Barta's bound for the XXZ model on a 10-site fragment of the body-centred cubic lattice

For 10 spins 1/2, H = Σ (SᵢˣSⱼˣ + SᵢʸSⱼʸ + 0.5 SᵢᶻSⱼᶻ) over 14 bonds: 1–3, 1–4, 1–5, 2–3, 2–5, 2–6, 3–7, 3–8, 4–7, 4–9, 5–7, 5–8, 6–8, 6–10. Bound the lowest energy E with total Sᶻ = 0, and the step from E to the lowest energy with Sᶻ = 1.

Bounds are rounded outwards (lower ones down, upper ones up) unless marked “about”, and the stars' minima are rounded down. Errors and the step's range come from the printed bounds.

Rotating the sublattice {3,4,5,6} by π about z (Marshall) makes every exchange element −1/2, so E ≥ min Hψ/ψ for any ψ > 0 on the 252 configurations with 5 spins down. If a counts antiparallel bonds, ψ = 1 has Hψ/ψ = 1.75 − 0.75a. As a is at most 13 and averages 14×2×5×5/(10×9) = 70/9, −8 ≤ E ≤ −4.083.

Take ψ = tᵃ with t = 1.21. Exchanging an antiparallel bond's spins adds −½t^(the change in a) to the diagonal energy. The worst configuration at each a:
a | configurations | down spins of the worst | Hψ/ψ
13 | 4 | {3,4,5,6,9} | −1.5 − ½(3t⁻² + 2t⁻⁴ + 8t⁻⁵) ≥ −4.534
11 | 20 | {1,3,5,6,9} | −1 − ½(t² + 1 + 2t⁻¹ + t⁻² + 4t⁻³ + 2t⁻⁴) ≥ −4.996
10 | 4 | {1,3,6,7,9} | −0.75 − ½(4t + 6t⁻²) ≥ −5.220
9 | 28 | {1,2,4,6,7} | −0.5 − ½(2t² + 1 + 6t⁻¹) ≥ −4.944
8 | 96 | {1,2,3,4,6} | −0.25 − ½(2t³ + 2t + 4) ≥ −5.232
7 | 48 | {1,2,3,5,9} | −½(t⁴ + t² + 4t + 1) ≥ −4.724
6 | 36 | {2,3,6,8,9} | 0.25 − ½(4t³ + 2t²) ≥ −4.758
5 | 12 | {1,2,3,5,7} | 0.5 − ½(t⁴ + 2t³ + 2t²) ≥ −3.808
4 | 4 | {1,3,4,7,9} | 0.75 − ½(4t³) ≥ −2.794
So E ≥ −5.232. Raising t worsens the row a = 8, and lowering it a = 10. Numerically, those values of a hold 37% and 4.8% of the true state's weight.

For comparison, a star of d bonds with Sᶻ = m has its lowest level at −Δ/4 − ½√((d+1)²/4 + (Δ² − 1)m²) if |m| ≤ (d − 1)/2, where Δ = 0.5 is the zz coupling. Its polarized states, at Δd/4, lie higher. H is the sum of the stars of 3 and 4 bonds around {3,4,5,6}, with the minima −0.125 − 4/4 and −0.125 − ½√(2.5² − 0.75×0.5²), so E ≥ −2×1.125 − 2×1.357 = −4.964.

The eigenvector certifies −4.66676 ≤ E ≤ −4.66675. Barta's and Rayleigh's bounds, each optimized, with parameters counted after symmetry and errors relative to that upper end:
  tᵃ (1 parameter): −5.222 (12%) and −4.561 (2.3%)
  a factor per bond (3 parameters): −4.918 (5.4%) and −4.631 (0.77%)
  + pairs at distance 2 (8 parameters): −4.807 (3.0%) and −4.6580 (0.19%)
  + all pairs (10 parameters): −4.764 (2.1%) and −4.6616 (0.11%)
Rayleigh's best t is about 1.228, and at its unrounded value Barta's bound is about −5.3.

With 4 spins down, such functions give [−4.631, −4.522]. So by them alone the step lies between −4.631 + 4.6616 = 0.0306 and −4.522 + 4.764 = 0.242. That sector's eigenvector certifies [−4.52819, −4.52818], and the two eigenvectors narrow the difference to [0.13856, 0.13858].